Ground-state bootstrap of an anharmonic well in a magnetic field

A spinless particle of unit mass and charge moves in ℝ², with ħ = 1, in a uniform field B = 2 across the plane. H = ½(p − A)² + V, with A = ½B(−y, x) and
  V = −x² + 0.5x⁴ − y² + 0.25y⁴ − 0.5x³.
Bound the ground energy E₀ on both sides.

Bounds, including those on V and trial energies, are rounded outwards (lower ones down, upper ones up). Widths, growth factors and percentages come from the printed numbers, and keep two significant digits.

Expanded,
  H = 0.5p_x² + 0.5p_y² − xp_y + yp_x + 0.5x⁴ + 0.25y⁴ − 0.5x³ − 0.5x² − 0.5y².
Means are averaged over the symmetry y → −y with complex conjugation. The equations of motion are
  i[H, x] = p_x + y
  i[H, y] = p_y − x
  i[H, p_x] = p_y − 2x³ + 1.5x² + x
  i[H, p_y] = −p_x − y³ + y
and stationarity gives
  O = y: ⟨p_y⟩ − ⟨x⟩ = 0
  O = p_x: ⟨p_y⟩ − 2⟨x³⟩ + 1.5⟨x²⟩ + ⟨x⟩ = 0
  O = xy: ⟨xp_y⟩ + ⟨yp_x⟩ − ⟨x²⟩ + ⟨y²⟩ = 0
  O = xp_x: ⟨p_x²⟩ + ⟨xp_y⟩ + ⟨yp_x⟩ − 2⟨x⁴⟩ + 1.5⟨x³⟩ + ⟨x²⟩ = 0
  O = yp_y: ⟨p_y²⟩ − ⟨xp_y⟩ − ⟨yp_x⟩ − ⟨y⁴⟩ + ⟨y²⟩ = 0
No operator lowers the ground energy, so ⟨O†[H, O]⟩ ≥ 0:
  O = x − iy: −⟨xp_y⟩ + ⟨yp_x⟩ + ⟨x²⟩ + ⟨y²⟩ + 1 ≥ 0
  O = p_x + ip_y: −⟨p_x²⟩ − ⟨p_y²⟩ + 2⟨x³p_y⟩ − ⟨y³p_x⟩ − 1.5⟨x²p_y⟩ − ⟨xp_y⟩ + ⟨yp_x⟩ + 3⟨x²⟩ + 1.5⟨y²⟩ − 1.5⟨x⟩ − 1 ≥ 0
  O = p_x − ip_y: ⟨p_x²⟩ + ⟨p_y²⟩ − 2⟨x³p_y⟩ + ⟨y³p_x⟩ + 1.5⟨x²p_y⟩ + ⟨xp_y⟩ − ⟨yp_x⟩ + 3⟨x²⟩ + 1.5⟨y²⟩ − 1.5⟨x⟩ − 1 ≥ 0
  O = p_x − ix: −⟨p_x²⟩ + ⟨xp_y⟩ − ⟨yp_x⟩ − 2⟨x⁴⟩ + 1.5⟨x³⟩ + 4⟨x²⟩ − 1.5⟨x⟩ ≥ 0
  O = p_y − iy: −⟨p_y²⟩ + ⟨xp_y⟩ − ⟨yp_x⟩ − ⟨y⁴⟩ + 2.5⟨y²⟩ ≥ 0

The lowest Landau level and V ≥ −2.417, which a sum of squares proves, give E₀ ≥ −1.417. With mixed moments, H equals −1 + v†Gv, where the positive pivots of G's Gaussian elimination show that it is a sum of squares:
  v = (p_y, ip_x, y², x², iy, x, 1), G = [0.5, −0.413, 0, 0, −0.452, −0.5, 0; −0.413, 0.5, 0, 0.277, 0.5, 0.278, −0.316; 0, 0, 0.25, 0, 0, 0, −0.506; 0, 0.277, 0, 0.5, 0.22, −0.25, −0.566; −0.452, 0.5, 0, 0.22, 0.512, 0.344, −0.252; −0.5, 0.278, 0, −0.25, 0.344, 0.632, 0.277; 0, −0.316, −0.506, −0.566, −0.252, 0.277, 1.73], pivots ≈ 0.50, 0.16, 0.25, 0.017, 0.0024, 0.0042, 0.058
So E₀ ≥ −1.

By themselves, squares O†O with O above weight 2 add nothing, since their leading terms can't cancel. They count in the rows that impose both ⟨O†O⟩ ≥ 0 and ⟨O†[H, O]⟩ ≥ 0. The weights are 1 for x and y and 2 for each momentum. The table has the least and greatest ⟨H⟩ that the constraints allow, for all O up to a weight, from exactly checked semidefinite duals. The width between them is relative to E₀ − min V ≈ 2.12.

constraints | free moments | lower | upper | width | seconds
squares only | 16 | −0.93 | none | — | 0.01
both, weight 2 | 13 | −0.93 | 0.55 | 0.70 | 0.03
both, weight 3 | 27 | −0.370 | 0.18 | 0.26 | 0.06
both, weight 4 | 43 | −0.2955 | −0.17 | 0.059 | 0.3
both, weight 5 | 70 | −0.292329 | −0.276 | 0.0077 | 2
both, weight 6 | 99 | −0.2922572 | −0.292229 | 1.3×10⁻⁵ | 10
both, weight 7 | 143 | −0.29225570 | −0.29225560 | 4.7×10⁻⁸ | 48

A trial state with 46 oscillator states a mode gives E₀ ≤ −0.29225567. With constraints left out at weight 5, each bound's distance from the opposite end of the best interval, [−0.29225570, −0.29225567], grows by the factor in brackets:

restriction | lower | upper
momenta appear in no product | −0.44 (×2000) | 0.48 (×48)
no product of two momenta | −0.2956 (×46) | −0.14 (×9.4)
no O above weight 2 mixes variables | −0.312 (×270) | −0.04 (×16)
⟨O†[H, O]⟩ ≥ 0 only to weight 4, stationarity kept | −0.2955 (×44) | −0.17 (×7.5)
⟨O†O⟩ only to weight 4 | −0.29287 (×8.4) | −0.244 (×3.0)

With ⟨H⟩ at most the trial state's energy, the constraints bound other means, beside uncertified values.

mean of | certified at weight 5 | an optimum with squares only
L = xp_y − yp_x | [2.2775, 2.2801] | 2.75
x² + y² | [2.8932, 2.8951] | 3.57
x | [1.17555, 1.17629] | 0.86
x² − y² | [0.3305, 0.3335] | −0.46
(x² + y²)² | [10.783, 10.796] | 13.61

The trial states (x + iy)ᵐ exp(−(x² + y²)/4v) have energies
  m = 0: 0.25/v − v + 2.25v² ≤ 0.559 at v = 0.47
  m = 1: 0.5/v − 1 − 2v + 6.75v² ≤ 0.529 at v = 0.39
  m = 2: 0.75/v − 2 − 3v + 13.5v² ≤ 0.747 at v = 0.34
At B = 0, weight 5 and a trial state put the ground energy in [−0.676451, −0.676430], so the diamagnetic shift is in [0.3841743, 0.3841954]. Keeping the zero-field state adds B²⟨x² + y²⟩/8 ≈ 1.317, which is 240% above the shift's upper bound. In other fields, at weight 5:

B | E₀ | ⟨xp_y − yp_x⟩
1 | [−0.5577, −0.5515] | [0.932, 0.945]
3 | [0.043, 0.070] | [3.85, 4.00]
4 | [0.418, 0.449] | [5.57, 5.80]